Three strictly correlated electrons in a dot of 10 squares

In the continuous plane, the density ρ is constant on unit squares, listed with their lowest corners: A (0,0) 0.15, B (1,0) 0.2, C (2,0) 0.2, D (3,0) 0.25, E (1,1) 0.25, F (2,1) 0.3, G (3,1) 0.35, H (1,2) 0.35, J (2,2) 0.45, K (3,2) 0.5. Pairs at distance d repel with w = 1/√(d² + 1). V is the least mean repulsion of any plan, a joint distribution of the 3 positions with density ρ.

Bounds on V are rounded outwards (lower ones down, upper ones up), and the constant κ is rounded up. Gaps come from the printed numbers.

With ∫rρ = (7.5, 5) and ∫r²ρ = 32.100, the mean d² of a pair is at most (32.100 − 81.25/3) ≈ 5.017, which would need a fixed centre of mass. As w is falling and convex in d², V ≥ 1.223.

A plan on cell centres becomes a continuous one, with the same distances, when all particles slide together across their cells. This one gives V ≤ 1.393:
probability | cells | d² | repulsion, rounded
0.1 | AFK | 5, 13, 2 | 0.4082 + 0.2673 + 0.5774 = 1.2529
0.05 | AGJ | 10, 8, 2 | 0.3015 + 0.3333 + 0.5774 = 1.2122
0.2 | BGJ | 5, 5, 2 | 0.4082 + 0.4082 + 0.5774 = 1.3938
0.2 | CHK | 5, 5, 4 | 0.4082 + 0.4082 + 0.4472 = 1.2636
0.1 | DEJ | 5, 5, 2 | 0.4082 + 0.4082 + 0.5774 = 1.3938
0.1 | DEK | 5, 4, 5 | 0.4082 + 0.4472 + 0.4082 = 1.2636
0.05 | DFJ | 2, 5, 1 | 0.5774 + 0.4082 + 0.7071 = 1.6927
0.05 | EGJ | 4, 2, 2 | 0.4472 + 0.5774 + 0.5774 = 1.6020
0.05 | FGH | 1, 2, 5 | 0.7071 + 0.5774 + 0.4082 = 1.6927
0.1 | FHK | 2, 2, 4 | 0.5774 + 0.5774 + 0.4472 = 1.6020

For a lower bound, take any plan and round each coordinate up or down at random, independently and without bias, to a mesh of spacing h. That adds a variance of h²/6 on average, so if w″ ≤ κ the repulsion rises by at most κh²/6 for each pair and axis, or κh² in all. Here w″ peaks at d² = 1.5, and κ = 0.203 suffices. Whatever the plan, each cell's weight goes equally to its corners, giving node occupations m. So for any potential u on the nodes, the rounded plan costs at least the mesh bound, Σmu + min(repulsion − Σu), minimized over all their configurations. For h = 1, with an optimal u rounded:
y = 0, x = 0, 1, 2, 3, 4: m = 0.0375, 0.0875, 0.1, 0.1125, 0.0625; u = 0, 0.133, 0.238, 0.246, 0.141
y = 1, x = 0, 1, 2, 3, 4: m = 0.0375, 0.15, 0.2375, 0.275, 0.15; u = 0.101, 0.298, 0.517, 0.526, 0.343
y = 2, x = 1, 2, 3, 4: m = 0.15, 0.3375, 0.4, 0.2125; u = 0.321, 0.647, 0.697, 0.379
y = 3, x = 1, 2, 3, 4: m = 0.0875, 0.2, 0.2375, 0.125; u = 0.216, 0.404, 0.44, 0.257
Rounded down, Σmu is 1.3014 and the minimum is −0.0372, with particles at (2, 0), (3, 2) and (2, 3).

Finer meshes, with upper bounds from sliding plans across cells of side h (the best of which stands for V in gap/V), give
h | nodes | mesh bound | κh², rounded up | V ≥ | V ≤ | gap/V | time
1 | 18 | 1.264 | 0.203 | 1.061 | 1.393 | 25% | 0.02 s
1/2 | 55 | 1.303 | 0.051 | 1.252 | 1.337 | 6.4% | 0.05 s
1/3 | 112 | 1.312 | 0.023 | 1.289 | 1.328 | 3.0% | 0.2 s
1/4 | 189 | 1.3153 | 0.0127 | 1.3026 | 1.3236 | 1.6% | 0.8 s
1/6 | 403 | 1.3177 | 0.0057 | 1.3120 | 1.3214 | 0.71% | 7 s

Averages over the finest plan (uncertified):
one electron in | the others' centre | nearest neighbour
A, around (0.5, 0.5) | (2.9, 2.0) | 2.5
B, around (1.5, 0.5) | (2.9, 2.2) | 2.0
C, around (2.5, 0.5) | (2.6, 2.3) | 1.9
D, around (3.5, 0.5) | (2.3, 2.1) | 2.0
E, around (1.5, 1.5) | (3.2, 1.7) | 1.8
F, around (2.5, 1.5) | (2.4, 1.9) | 1.6
G, around (3.5, 1.5) | (1.9, 1.7) | 1.7
H, around (1.5, 2.5) | (3.0, 1.4) | 1.8
J, around (2.5, 2.5) | (2.5, 1.1) | 1.6
K, around (3.5, 2.5) | (2.1, 1.4) | 1.7